Which excitation classes a density-matrix bound needs: HCB with B–C at 2.8 Å, (8e, 9o)

The model geometry is Cs, with these bond lengths in Å: B–C 1.39; C–H 1.09. Angle: H–C–B 136°. From there B–C is set to 2.8 Å, the pieces moving rigidly. H is the Coulomb Hamiltonian of 8 electrons in the 9 natural orbitals of a ¹A′ CASSCF/def2-SVP solution, with 2 inner orbitals (2 a′) kept full. This finite model is defined by its integrals in double precision, and its lower bounds say nothing about the continuum.

Orbitals (Cs labels; main atomic weights):
1 (a′): σ(C–H); H 1s 43%, C 2p 29%
2 (a′): σ(B–C); C 2s 49%, C 2p 31%
3 (a′): σ*(B–C); B 2s 82%, C 2s 10%
4 (a″): π(B–C); C 2p 53%, B 2p 46%
5 (a″): π*(B–C); B 2p 54%, C 2p 46%
6 (a′): σ(B–C); C 2p 58%, B 2p 39%
7 (a′): B 2p
8 (a′): σ*(B–C); B 2p 58%, C 2p 38%
9 (a′): σ*(C–H); H 1s 53%, C 2p 32%

The determinant Φ with occupations |222200000⟩ lies at −62.6022 hartree. E is H's lowest singlet eigenvalue, in millihartree (mEh) from there, and −E will be called the correlation energy. If operators are sorted by whether each index is filled or empty in Φ, which classes tighten the lower bound?

Energy bounds are rounded outwards (lower ones down, upper ones up). The gaps and percentages that follow come from the printed numbers.

⟨H⟩ is linear in the one- and two-electron density matrices (the moments), so its minimum under conditions that every state obeys is a lower bound, here certified in interval arithmetic. The minimizing moments are called the optimum. With annihilators a, occupations n = a†a and their total N, ⟨B†B⟩ ≥ 0 for any linear combination B of monomials aa (D), a†a† (Q) or a†a (G). For aaa (T1) or a†aa (T2), the three-electron terms cancel in ⟨B†B + BB†⟩ ≥ 0. The moments are spin-invariant, and obey the sum rules ⟨X(N − 8)⟩ = ⟨XS_z⟩ = 0 for X = 1 or a†a.

Full CI (2,744 ¹A′ functions) gives a state Ψ with the leading weights |222200000⟩ 0.586, |222020000⟩ 0.301, |220200200⟩ 0.014, |220202000⟩ 0.0079, |211201010⟩ 0.0075, |220020200⟩ 0.0069 and occupations 1.980, 1.928, 1.874, 1.313, 0.688, 0.087, 0.059, 0.050, 0.022. With such a weight, Φ may lie well above the Hartree–Fock determinant, which would make relative gaps look smaller. Another singlet lies only about 17 mEh higher, so an optimum may resemble a mixture of states more than Ψ. Ψ proves E ≤ −204.48 and is numerically exact, so a lower bound's gap to that is its own slack. DQG gives E ≥ −245.5 in 0.7 s, a gap of 41.02 mEh, or 20% of the correlation energy.

Write o for an annihilator on the filled orbitals 1, 2, 3 and 4, and v for one on the empty 5, 6, 7, 8 and 9. The column Φ has ⟨B†B⟩, or ⟨B†B + BB†⟩, in Φ for a monomial B on distinct spin orbitals. Moments are uncertified. Barring one class of monomials from the B of DQG gives:
class | monomials | Φ | E ≥ without it | factor on the gap
oo (D) | C(8,2) = 28 | 1 | −263.9 | ×1.45
ov (D) | 8×10 = 80 | 0 | −260.9 | ×1.38
vv (D) | C(10,2) = 45 | 0 | −273.2 | ×1.68
o†o† (Q) | C(8,2) = 28 | 0 | −266.2 | ×1.50
o†v† (Q) | 8×10 = 80 | 0 | −260.4 | ×1.36
v†v† (Q) | C(10,2) = 45 | 1 | −265.0 | ×1.48
o†o (G) | 8×8 = 64 | 0 | −1578 | ×33.5
o†v (G) | 8×10 = 80 | 0 | −863 | ×16.1
v†o (G) | 10×8 = 80 | 1 | −665 | ×11.2
v†v (G) | 10×10 = 100 | 0 | −1892 | ×41.1

Without vv, the optimum violates D, for example on orbitals 4 [π(B–C)] and 5 [π*(B–C)]. Take B₁ = a₄↓a₄↑ and B₂ = a₅↓a₅↑.
rounded mean of | Ψ | optimum
B₁†B₁ = n₄↑n₄↓ | 0.650 | 0.219
B₂†B₂ = n₅↑n₅↓ | 0.338 | 0.059
B₁†B₂ = a†₄↑a†₄↓a₅↓a₅↑ | −0.465 | −0.259
In the last column the cross term's size exceeds the Cauchy–Schwarz limit √(0.219×0.059) = 0.114. For B = B₁ + B₂, ⟨B†B⟩ = 0.219 + 0.059 − 2×0.259 = −0.240, against 0.058 in Ψ.

Without o†o†, the optimum violates Q, for example on orbitals 2 [σ(B–C)], 4 [π(B–C)] and 5 [π*(B–C)]. Take B₁ = a†₅↑a†₅↓, B₂ = a†₄↑a†₄↓ and B₃ = a†₂↑a†₂↓.
rounded mean of | Ψ | optimum
B₁†B₁ = (1−n₅↑)(1−n₅↓) = 1 − n₅↑ − n₅↓ + n₅↑n₅↓ | 0.650 | 0.684
B₂†B₂ = (1−n₄↑)(1−n₄↓) = 1 − n₄↑ − n₄↓ + n₄↑n₄↓ | 0.337 | 0.274
B₃†B₃ = (1−n₂↑)(1−n₂↓) = 1 − n₂↑ − n₂↓ + n₂↑n₂↓ | 0.020 | 0.039
B₁†B₂ = a₅↓a₅↑a†₄↑a†₄↓ = a†₄↑a†₄↓a₅↓a₅↑ | −0.465 | −0.351
B₁†B₃ = a₅↓a₅↑a†₂↑a†₂↓ = a†₂↑a†₂↓a₅↓a₅↑ | −0.001 | −0.076
B₂†B₃ = a₄↓a₄↑a†₂↑a†₂↓ = a†₂↑a†₂↓a₄↓a₄↑ | 0.001 | −0.028
For B = 2B₁ + 3B₂ + 5B₃, the last column gives ⟨B†B⟩ = 4×0.684 + 9×0.274 + 25×0.039 − 12×0.351 − 20×0.076 − 30×0.028 = −0.395, against 0.563 in Ψ.

Without v†v, the optimum violates G, for example on orbitals 4 [π(B–C)], 5 [π*(B–C)], 6 [σ(B–C)] and 8 [σ*(B–C)]. Take B₁ = a†₈↑a₄↓ and B₂ = a†₆↑a₅↓.
rounded mean of | Ψ | optimum
B₁†B₁ = n₄↓(1−n₈↑) = n₄↓ − n₄↓n₈↑ | 0.641 | 0.042
B₂†B₂ = n₅↓(1−n₆↑) = n₅↓ − n₅↓n₆↑ | 0.326 | 0.002
B₁†B₂ = a†₄↓a₈↑a†₆↑a₅↓ = −a†₄↓a†₆↑a₈↑a₅↓ | 0.001 | 0.395
In the last column the cross term's size exceeds the Cauchy–Schwarz limit √(0.042×0.002) = 0.009. For B = B₁ − B₂, ⟨B†B⟩ = 0.042 + 0.002 − 2×0.395 = −0.746, against 0.965 in Ψ.

Now add one three-index class to DQG. An eigenvalue is the least value of a condition's mean square over B with coefficients of norm 1, here at the DQG optimum (– if above −10⁻⁵).
class | monomials | Φ | eigenvalue | E ≥ | gap closed
ooo (T1) | C(8,3) = 56 | 1 | – | −245.5 | 0%
oov (T1) | C(8,2)×10 = 280 | 0 | −0.012 | −244.8 | 1.7%
ovv (T1) | 8×C(10,2) = 360 | 0 | −0.020 | −243.2 | 5.6%
vvv (T1) | C(10,3) = 120 | 1 | – | −245.5 | 0%
o†oo (T2) | 8×C(8,2) = 224 | 0 | −0.0018 | −245.4 | 0.2%
o†ov (T2) | 8×8×10 = 640 | 0 | −0.020 | −242.0 | 8.5%
o†vv (T2) | 8×C(10,2) = 360 | 1 | – | −245.5 | 0%
v†oo (T2) | 10×C(8,2) = 280 | 1 | – | −245.5 | 0%
v†ov (T2) | 10×8×10 = 800 | 0 | −0.019 | −243.0 | 6.1%
v†vv (T2) | 10×C(10,2) = 450 | 0 | −0.0068 | −244.9 | 1.5%

Within o†ov, the DQG optimum violates T2, for example on orbitals 2 [σ(B–C)], 3 [σ*(B–C)] and 6 [σ(B–C)]. Take B₁ = a†₂↓a₆↑a₃↑ and B₂ = a†₃↓a₆↑a₃↑ (braces are anticommutators).
rounded mean of | Ψ | DQG
{B₁†, B₁} = (1−n₂↓)n₃↑n₆↑ + n₂↓(1−n₃↑)(1−n₆↑) = n₂↓ − n₂↓n₃↑ − n₂↓n₆↑ + n₃↑n₆↑ | 0.043 | 0.039
{B₂†, B₂} = n₃↑(1−n₃↓)n₆↑ + (1−n₃↑)n₃↓(1−n₆↑) | 0.017 | 0.011
{B₁†, B₂} = −[n₃↑n₆↑ − (1−n₃↑)(1−n₆↑)]a†₃↓a₂↓ = (1 − n₃↑ − n₆↑)a†₃↓a₂↓ | 0.020 | 0.027
In the last column the cross term's size exceeds the Cauchy–Schwarz limit √(0.039×0.011) = 0.021. For B = B₁ − 2B₂, ⟨B†B + BB†⟩ = 0.039 + 4×0.011 − 4×0.027 = −0.025, against 0.031 in Ψ. Alone, this 2×2 block gains next to nothing.

Two classes in the same B also bring their cross terms. The best six of the 21 pairs within T1 or T2:
pair | their separate shares | E ≥ | gap closed
o†ov with v†ov | 8.5% and 6.1% | −230.9 | 36%
oov with ovv | 1.7% and 5.6% | −234.2 | 28%
o†oo with o†ov | 0.2% and 8.5% | −234.8 | 26%
o†ov with v†vv | 8.5% and 1.5% | −238.8 | 16%
o†oo with v†ov | 0.2% and 6.1% | −239.4 | 15%
v†ov with v†vv | 6.1% and 1.5% | −239.7 | 14%

Across o†ov and v†ov, the DQG optimum violates T2, for example on orbitals 4 [π(B–C)], 5 [π*(B–C)] and 7 [B 2p]. Take B₁ = a†₄↓a₅↑a₄↑ and B₂ = a†₇↓a₇↑a₄↑.
rounded mean of | Ψ | DQG
{B₁†, B₁} = n₄↑(1−n₄↓)n₅↑ + (1−n₄↑)n₄↓(1−n₅↑) = n₄↓ − n₄↑n₄↓ + n₄↑n₅↑ − n₄↓n₅↑ | 0.005 | 0.081
{B₂†, B₂} = n₄↑n₇↑(1−n₇↓) + (1−n₄↑)(1−n₇↑)n₇↓ | 0.001 | 0.002
{B₁†, B₂} = [n₄↑ + (1−n₄↑)]a†₅↑a†₇↓a₇↑a₄↓ = a†₅↑a†₇↓a₇↑a₄↓ | 0.000 | 0.033
In the last column the cross term's size exceeds the Cauchy–Schwarz limit √(0.081×0.002) = 0.013. For B = B₁ − 2B₂, ⟨B†B + BB†⟩ = 0.081 + 4×0.002 − 4×0.033 = −0.043, against 0.009 in Ψ. Alone, this 2×2 block gains next to nothing.

Across oov and ovv, the DQG optimum violates T1, for example on orbitals 4 [π(B–C)] and 5 [π*(B–C)]. Take B₁ = a₅↓a₅↑a₄↑ and B₂ = a₅↑a₄↓a₄↑.
rounded mean of | Ψ | DQG
{B₁†, B₁} = n₄↑n₅↑n₅↓ + (1−n₄↑)(1−n₅↑)(1−n₅↓) = 1 − n₄↑ − n₅↑ − n₅↓ + n₄↑n₅↑ + n₄↑n₅↓ + n₅↑n₅↓ | 0.001 | 0.049
{B₂†, B₂} = n₄↑n₄↓n₅↑ + (1−n₄↑)(1−n₄↓)(1−n₅↑) | 0.001 | 0.022
{B₁†, B₂} = −[n₄↑n₅↑ − (1−n₄↑)(1−n₅↑)]a†₅↓a₄↓ = (1 − n₄↑ − n₅↑)a†₅↓a₄↓ | 0.000 | −0.043
In the last column the cross term's size exceeds the Cauchy–Schwarz limit √(0.049×0.022) = 0.033. For B = B₁ + B₂, ⟨B†B + BB†⟩ = 0.049 + 0.022 − 2×0.043 = −0.015, against 0.002 in Ψ. Alone, this 2×2 block gains next to nothing.

From the best pair, classes are added according to the eigenvalue that they expose at the last optimum.
added | eigenvalue | spin-adapted operators | E ≥ | gap over −E | DQG gap closed | seconds
o†ov, v†ov | −0.033 | 540 | −230.9 | 13% | 36% | 2.5
o†oo | −0.022 | 628 | −225.2 | 10% | 49% | 3.4
o†vv | −0.033 | 768 | −214.73 | 5.0% | 75% | 5.0
v†vv | −0.011 | 943 | −210.12 | 2.8% | 86% | 8.5
v†oo | −0.0019 | 1053 | −207.90 | 1.7% | 92% | 12
ooo, oov, ovv, vvv | not calculated | 1377 | −207.83 | 1.6% | 92% | 14

With 39% of the operators, o†ov and v†ov bring 39% of what all of T1 and T2 bring.